26 particles with the image-screened repulsion 1/r − 1/√(r² + 1) in a periodic 2D cell

26 identical classical particles lie in a periodic cell of area 26, which is a rhombus with cos γ = 1/4. They and their images interact by v(r) = 1/r − 1/√(r² + 1). Enclose e₀, the least value of the energy per particle e.

Bounds, including those on the frustration, are rounded outwards (lower ones down, upper ones up). Gaps come from the printed bounds.

The edges are 5.182, 5.182, and the wave exp(2πik·x) with indices (n₁ n₂) has k² = q/50.349, where q = 2n₁² + 2n₂² − n₁n₂. Take Ewald's split v = s + w with s = ∫ exp(−τr²) (1 − exp(−τ)) dτ/√(πτ) over τ > π, and let a hat denote the Fourier transform. Then e = b + ½ Σ s(r) + ½ Σ m ŵ(k). The first sum is over a particle's partners and images, averaged over particles, and the second over k ≠ 0, with m = |Σ exp(2πik·x)|²/676. The constant is b = [ŵ(0) − w(0)]/2 = 1.64042. Both sums are nonnegative, so e₀ ≥ 1.6404.

A Bravais lattice fits if its reciprocal basis has integer indices with determinant ±26. The best found are:
basis | q | first three r (partners) | ½ Σ s | ½ Σ m ŵ | e, at most
(4 −2) (5 4) | 48, 62 | 0.976 (2), 1.11 (2), 1.162 (2) | 0.02217 | 0.02074 | 1.68333
(1 5) (5 −1) | 47, 57 | 0.966 (2), 1.064 (2), 1.261 (2) | 0.02391 | 0.02232 | 1.68665
(2 −4) (5 3) | 48, 53 | 0.976 (2), 1.026 (2), 1.374 (2) | 0.02462 | 0.02297 | 1.68801
(3 4) (5 −2) | 38, 68 | 0.869 (2), 1.162 (2), 1.352 (2) | 0.0368 | 0.0338 | 1.7111
The best of 304 numerical descents is lower by 7×10⁻⁵. A particle's nearest partners average 0.38 at 0.93–0.95, 3.38 at 0.99–1.09, 1.08 at 1.11–1.14, 0.31 at 1.17, 0.15 at 1.18 and 0.077 at 1.20, and its verified energy gives e₀ ≤ 1.68326.

Following Delsarte and Yudin, move a function g(x) = Σ g_k cos(2πk·x)/26 from the first sum to the second. Both stay nonnegative if g lies below s summed over images and g_k ≥ −ŵ(k), and the bound rises by [g₀ − g(0)]/2. Linear programs find g, and Taylor bounds on boxes prove the inequality. Gaps are relative to the 0.0428 between b and the upper bound. Unused waves have g_k = 0, so their ½ Σ m ŵ is dropped, which is listed for the best trial on the same scale. The relaxed (dual) optimum can give an unused wave an impossible m ≤ −0.002, and the first with k² < 5.5 is named.
q up to | waves | lower bound | gap | dropped | violated | seconds
12 | 22 | 1.6435 | 93% | 48% | m(3 1) = −0.17 | 0.1
32 | 58 | 1.6568 | 62% | 47% | m(4 −1) = −0.30 | 0.2
53 | 90 | 1.6624 | 49% | 25% | m(5 −2) = −0.045 | 0.4
108 | 180 | 1.67845 | 11% | under 0.1% | m(7 5) = −0.12 | 0.3
167 | 272 | 1.67898 | 10% | under 0.1% | m(8 −3) = −0.0067 | 0.8
248 | 412 | 1.67903 | 9.9% | under 0.1% | m(11 −1) = −0.10 | 1.2
So 1.67903 ≤ e₀ ≤ 1.68326.

Some waves of the best certificate, with m averaged over those related by symmetry (uncertified; 0 means zero within the solvers' tolerance):
indices | number | q | k | ŵ | ŵ + g_k | m, relaxed | m, trial
(1 0) | 4 | 2 | 0.199 | 1.67 | 1.71 | 0 | 4×10⁻⁵
(1 1) | 2 | 3 | 0.244 | 1.34 | 1.37 | 0 | 2×10⁻⁶
(1 −1) | 2 | 5 | 0.315 | 0.933 | 0.958 | 0 | 2×10⁻⁵
(4 −1) | 4 | 38 | 0.869 | 0.0304 | 0.0129 | 0 | 0.015
(4 3) | 4 | 38 | 0.869 | 0.0304 | 0.0128 | 0 | 0.0003
(3 −3) | 2 | 45 | 0.945 | 0.0171 | 0.0023 | 0 | 0.0018
(5 1) | 4 | 47 | 0.966 | 0.0145 | 0.00041 | 0 | 7×10⁻⁵
(4 −2) | 4 | 48 | 0.976 | 0.0134 | 0.0011 | 0 | 0.010
(4 4) | 2 | 48 | 0.976 | 0.0134 | 0.00068 | 0 | 0.055
(5 2) | 4 | 48 | 0.976 | 0.0134 | 0 | 0.0024 | 0.035
(5 0) | 4 | 50 | 0.997 | 0.0114 | 0 | 0.18 | 0.23
(5 3) | 4 | 53 | 1.026 | 0.00901 | 0 | 0.21 | 0.074
(5 −1) | 4 | 57 | 1.064 | 0.00659 | 0 | 0.39 | 0.52
(4 −3) | 4 | 62 | 1.110 | 0.00448 | 0 | 0.13 | 0.0014
(5 4) | 4 | 62 | 1.110 | 0.00448 | 0 | 0.30 | 0.34
(5 −2) | 4 | 68 | 1.162 | 0.00284 | 0 | 0.11 | 0.018
(6 1) | 4 | 68 | 1.162 | 0.00284 | 0 | 0.19 | 0.019
(6 2) | 4 | 68 | 1.162 | 0.00284 | 0 | 0.012 | 0.0056
(6 0) | 4 | 72 | 1.196 | 0.00211 | 0.00015 | 0 | 0.024
(6 3) | 4 | 72 | 1.196 | 0.00211 | 0.00053 | 0 | 0.0067
Over all waves, and from unrounded values, the trial's ½ Σ (ŵ + g_k) m is 48% of the gap, with 9% from (4 −1), and its pairs' s − g is the rest.

The infinite triangular crystal has e = 1.67780. This cell provably frustrates it, by between 0.0012 and 0.0055 per particle.